Li²⁺ in a spherical cavity with a screening cloud: hypervirial bounds

In atomic units, H = −½∇² − 3/r + 12 − 64r² acts in the 3D continuum region r < 0.25, with ψ = 0 at r = 0.25. The terms after the first two are the potential of a uniform cloud of charge −2 that fills the ball. Use moments of the density to locate E, the lowest level with ℓ = 0, and its force on the wall at r = R = 0.25, meaning −∂E/∂R at fixed potential. Levels are counted within that sector.

Bounds, including intermediate ones, are rounded outwards (lower ones down, upper ones up), and the e at which the search starts is rounded down. Gaps come from the printed numbers.

With r = 0.25x and e = 0.125E, u = r × (radial function) obeys −u″ + Qu = eu, where Q = −(3/2)/x + 3/2 − ½x². Let ∫u² dx = 1 and w = u′(1)². For g(0) = 0, the commutator with g∂ + ∂g gives ⟨Dg⟩ = g(1)w, where Dg = ½g‴ + 2(e − Q)g′ − Q′g. So
  g = x: w = 2e + (3/2)⟨1/x⟩ − 3 + 2⟨x²⟩
  g = x²: w = 4e⟨x⟩ + 9/2 − 6⟨x⟩ + 3⟨x³⟩
  g = x³: w = 6e⟨x²⟩ + 3 + (15/2)⟨x⟩ − 9⟨x²⟩ + 4⟨x⁴⟩
  g = x⁴: w = 8e⟨x³⟩ + 12⟨x⟩ + (21/2)⟨x²⟩ − 12⟨x³⟩ + 5⟨x⁵⟩
  g = x⁵: w = 10e⟨x⁴⟩ + 30⟨x²⟩ + (27/2)⟨x³⟩ − 15⟨x⁴⟩ + 6⟨x⁶⟩
  g = x⁶: w = 12e⟨x⁵⟩ + 60⟨x³⟩ + (33/2)⟨x⁴⟩ − 18⟨x⁵⟩ + 7⟨x⁷⟩
If Dg > 0 inside and g(1) ≤ 0, the two sides have opposite signs, so no level has that e. Dg is linear in e, so checking two energies excludes all between. The windows below are placed knowing the levels, from local-energy bounds.

The terms 12 − 64r² are at least 8. Removing the wall at r = 0.25 lowers every level, to the Coulomb level n = 1, so E ≥ −3²/(2·1²) + 8 = 3.500. The search therefore starts at e = 0.

g = x − 3x² + 2x³ has g(1) = 0 and
  x·Dg = e(2x − 12x² + 12x³) + 3/2 − (21/2)x + 33x² − 16x³ − 9x⁴ + 8x⁵.
At e = 0 that is 3/2 − (21/2)x + 33x² − 16x³ − 9x⁴ + 8x⁵, which stays above 0.57 on 0 < x < 1, coming closest near x = 0.19.
At e = 3 that is 3/2 − (9/2)x − 3x² + 20x³ − 9x⁴ + 8x⁵, which stays above 0.32 on 0 < x < 1, coming closest near x = 0.36.
This excludes 0 ≤ e ≤ 3.

g = x − 5x² + 6x³ − 2x⁴ has g(1) = 0 and
  x·Dg = e(2x − 20x² + 36x³ − 16x⁴) + 3/2 − (15/2)x + 51x² − 73x³ + 9x⁴ + 24x⁵ − 10x⁶.
At e = 3 that is 3/2 − (3/2)x − 9x² + 35x³ − 39x⁴ + 24x⁵ − 10x⁶, whose coefficients of x^j(1 − x)^(6 − j) are 3/2, 15/2, 6, 14, 39/2, 33/2, 1.
At e = 4 that is 3/2 + ½x − 29x² + 71x³ − 55x⁴ + 24x⁵ − 10x⁶, which stays above 0.39 on 0 < x < 1, coming closest near x = 0.41.
This excludes 3 ≤ e ≤ 4.

g = 6x − 12x² − 48x³ + 127x⁴ − 99x⁵ + 26x⁶ has g(1) = 0 and
  x·Dg = e(12x − 48x² − 288x³ + 1016x⁴ − 990x⁵ + 312x⁶) + 9 − 216x + 1236x² − (2385/2)x³ − (2673/2)x⁴ + 1722x⁵ + 167x⁶ − 594x⁷ + 182x⁸.
At e = 4 that is 9 − 168x + 1044x² − (4689/2)x³ + (5455/2)x⁴ − 2238x⁵ + 1415x⁶ − 594x⁷ + 182x⁸, which stays above 0.33 on 0 < x < 1, coming closest near x = 0.12.
At e = 6.5 that is 9 − 138x + 924x² − (6129/2)x³ + (10535/2)x⁴ − 4713x⁵ + 2195x⁶ − 594x⁷ + 182x⁸, which stays above 0.1 on 0 < x < 1, coming closest near x = 0.45.
This excludes 4 ≤ e ≤ 6.5.

g = −9x² + 46x³ − 81x⁴ + 60x⁵ − 16x⁶ has g(1) = 0 and
  x·Dg = e(−36x² + 276x³ − 648x⁴ + 600x⁵ − 192x⁶) + (195/2)x − 573x² + (1071/2)x³ + 795x⁴ − 980x⁵ − 117x⁶ + 360x⁷ − 112x⁸.
At e = 16 that is (195/2)x − 1149x² + (9903/2)x³ − 9573x⁴ + 8620x⁵ − 3189x⁶ + 360x⁷ − 112x⁸, which stays above 0.73x on 0 < x < 1, coming closest near x = 0.24.
At e = 18 that is (195/2)x − 1221x² + (11007/2)x³ − 10869x⁴ + 9820x⁵ − 3573x⁶ + 360x⁷ − 112x⁸, which stays above 0.23x on 0 < x < 1, coming closest near x = 0.78.
This excludes 16 ≤ e ≤ 18.

Local-energy bounds show that the lowest level is the only one between e = 6.5 and 16, with the next Δ ≈ 28.6 higher. For each degree of g, linear programs extend chains of excluded windows inwards from those two values until the steps become small, each aimed part of the way to the known level and checked exactly. On what is left, any g with g(1) = 1 puts w between the extremes of Dg.
degree | new windows | e ≥ | e ≤ | gap/Δ | w ≥ | w ≤ | seconds
4 | 0 | 6.5 | 16.0 | 0.33 | 14 | 39 | 0.06
6 | 12 | 7.2 | 9.7 | 0.087 | 15.9 | 21.8 | 0.2
8 | 11 | 7.32 | 8.32 | 0.035 | 16.0 | 18.6 | 0.3
10 | 20 | 7.38 | 7.74 | 0.013 | 16.18 | 17.07 | 0.6
12 | 4 | 7.41 | 7.73 | 0.011 | 16.25 | 17.03 | 0.3
14 | 3 | 7.42 | 7.71 | 0.010 | 16.29 | 17.00 | 0.4
16 | 4 | 7.43 | 7.70 | 0.0094 | 16.31 | 16.97 | 0.5
The best of these give 59.4 ≤ E ≤ 61.6, and the force w/(2R³) = w/0.03125 lies between 521 and 544.

The eigenfunction has e ≈ 7.448, ⟨1/x⟩ ≈ 2.6173, ⟨x⟩ ≈ 0.47800 and ⟨x²⟩ ≈ 0.26210 (uncertified), so the first relation reads w ≈ 14.896 + 3.926 − 3.000 + 0.524 ≈ 16.3.